Temple and Schur bounds for Fe₃Mn₂ as a 5-site fragment of the square lattice

Sites 1, 3, 5 are Fe³⁺ (s = 5/2); sites 2, 4 are Mn³⁺ (s = 2). H = Σ J Sᵢ·Sⱼ over 5 bonds (model values, cm⁻¹):
J = 11 on 4–5
J = 10 on 1–2, 1–4, 2–3, 2–5
Bound E(S), the lowest energy of total spin S, and find the ground state's spin.

Bounds are rounded outwards (lower ones down, upper ones up), and the squared elements w and the terms of Schur's sum are rounded up. Errors and differences come from the printed numbers.

With S(…) summing spins, H is H₀ = 10 S(1,5)·S₄ + 10 S(1,3,4,5)·S₂ plus V = −10 S₂·S₄ + S₄·S₅. If S(1,5), S(1,4,5) and S(1,3,4,5) have spins a, b and c, H₀ has Kambe's levels ε = −5 a(a+1) + 5 b(b+1) − 5 c(c+1) + 5 S(S+1) − 60. Piece by piece,
  −10 S₂·S₄ ≥ −10×2×2 = −40
  S₄·S₅ ≥ −2×(5/2 + 1) = −7
So V ≥ −40 − 7 = −47.

By Weyl, a sector's nth level is at least its nth ε − 47; ρ is this bound for n = 2. Its first Kambe state has ⟨H⟩ = η ≥ E, where each bond of V adds J × projection factors × the dot product of the groups it joins. V's squared elements w to other states follow from 6j symbols, and only nonzero ones are listed. Temple gives E ≥ η − Σw/(ρ − η) if η < ρ. The Schur complement gives E ≥ L if L < ρ and Σ w/(ε − 47 − L) ≤ η − L.

S = 7/2, 95 multiplets: (a, b, c) = (5, 3, 11/2) at ε = −250, (5, 4, 11/2) at −210, (4, 3, 11/2) at −200, (5, 3, 9/2) at −195, …
  η = −250 − 10×(−3/11)×(−13) + 1×(1/2)×(−12) = −3206/11, between −291.4546 and −291.4545, and ρ = −257.
  To (5, 4, 11/2) at −210: w = 10²×455/363 < 125.35
  To (4, 3, 11/2) at −200: w < 1.8334
  To (5, 3, 9/2) at −195: w = 10²×63/121 < 52.067
  To (5, 4, 9/2) at −155: w = 10²×7/363 < 1.9284
  Temple: E ≥ −291.4546 − 181.1788/34.4545 ≥ −296.72.
  Schur: L = −295.72 works, as 125.35/38.72 + 1.8334/48.72 + 52.067/53.72 + 1.9284/93.72 ≤ 3.2374 + 0.0377 + 0.9693 + 0.0206 = 4.265 ≤ 4.2654.

S = 5/2, 90 multiplets: (a, b, c) = (5, 3, 9/2) at ε = −230, (4, 2, 9/2) at −210, (5, 4, 9/2) at −190, (5, 3, 7/2) at −185, …
  η = −230 − 10×(−28/99)×(−11) + 1×(1/2)×(−12) = −2404/9, between −267.112 and −267.111, and ρ = −257.
  To (5, 4, 9/2) at −190: w = 10²×64/27 < 237.1
  To (5, 3, 7/2) at −185: w = 10²×275/324 < 84.88
  To (4, 3, 9/2) at −180: w < 1.834
  To (5, 4, 7/2) at −145: w = 10²×5/108 < 4.63
  Temple: E ≥ −267.112 − 328.444/10.111 ≥ −299.60, worse than Weyl's −277.
  Schur: L = −275.35 works, as 237.1/38.35 + 84.88/43.35 + 1.834/48.35 + 4.63/83.35 ≤ 6.183 + 1.959 + 0.038 + 0.056 = 8.236 ≤ 8.238.

S = 9/2, 88 multiplets: (a, b, c) = (5, 4, 13/2) at ε = −230, (5, 3, 11/2) at −205, (4, 4, 13/2) at −180, (5, 5, 13/2) at −180, …
  η = −230 − 10×(−4/65)×(−15) + 1×(1/2)×(−8) = −3162/13, between −243.2308 and −243.2307, and ρ = −252.
  To (5, 3, 11/2) at −205: w = 10²×49/13 < 376.93
  To (4, 4, 13/2) at −180: w = 7/2 = 3.5
  To (5, 5, 13/2) at −180: w = 10²×144/143 < 100.7
  To (5, 4, 11/2) at −165: w = 10²×21/845 < 2.4853
  To (5, 5, 11/2) at −115: w = 10²×8/715 < 1.1189
  Temple fails, as η ≥ ρ.
  Schur: L = −268.56 works, as 376.93/16.56 + 3.5/41.56 + 100.7/41.56 + 2.4853/56.56 + 1.1189/106.56 ≤ 22.7615 + 0.0843 + 2.4231 + 0.044 + 0.0106 = 25.3235 ≤ 25.3292.

Diagonalization certifies −293.59952 ≤ E(7/2) ≤ −293.59951. Errors from that upper end, relative to η − E ≈ −291.4545 + 293.59951 = 2.14501, with Schur and Ritz keeping the lowest Kambe states exactly:
  Weyl: ≥ −297 (159%)
  Temple: ≥ −296.72 (145%)
  1 state: ≥ −295.72 (98.9%), ≤ −291.4545 (100%)
  2 states: ≥ −293.74 (6.5%), ≤ −293.22 (18%)
  3 states: ≥ −293.73 (6.1%), ≤ −293.24 (17%)
  5 states: ≥ −293.650 (2.4%), ≤ −293.534 (3.1%)
  9 states: ≥ −293.6008 (0.060%), ≤ −293.5963 (0.15%)
  16 states: ≥ −293.60015 (0.030%), ≤ −293.5984 (0.052%)
Second-order perturbation theory, −291.4545 − 125.35/40 − 1.8334/50 − 52.067/55 − 1.9284/95 ≈ −295.59, is too low by 93% of η − E.

For other spins Weyl gives E(3/2) ≥ −257 from (5, 3, 7/2), E(11/2) ≥ −247 from (5, 5, 15/2), E(1/2) ≥ −237 from (5, 3, 5/2), and no less for the rest. So S = 7/2 is lowest, by between −275.35 + 293.59951 = 18.24951 and −267.111 + 293.59952 = 26.48852 cm⁻¹.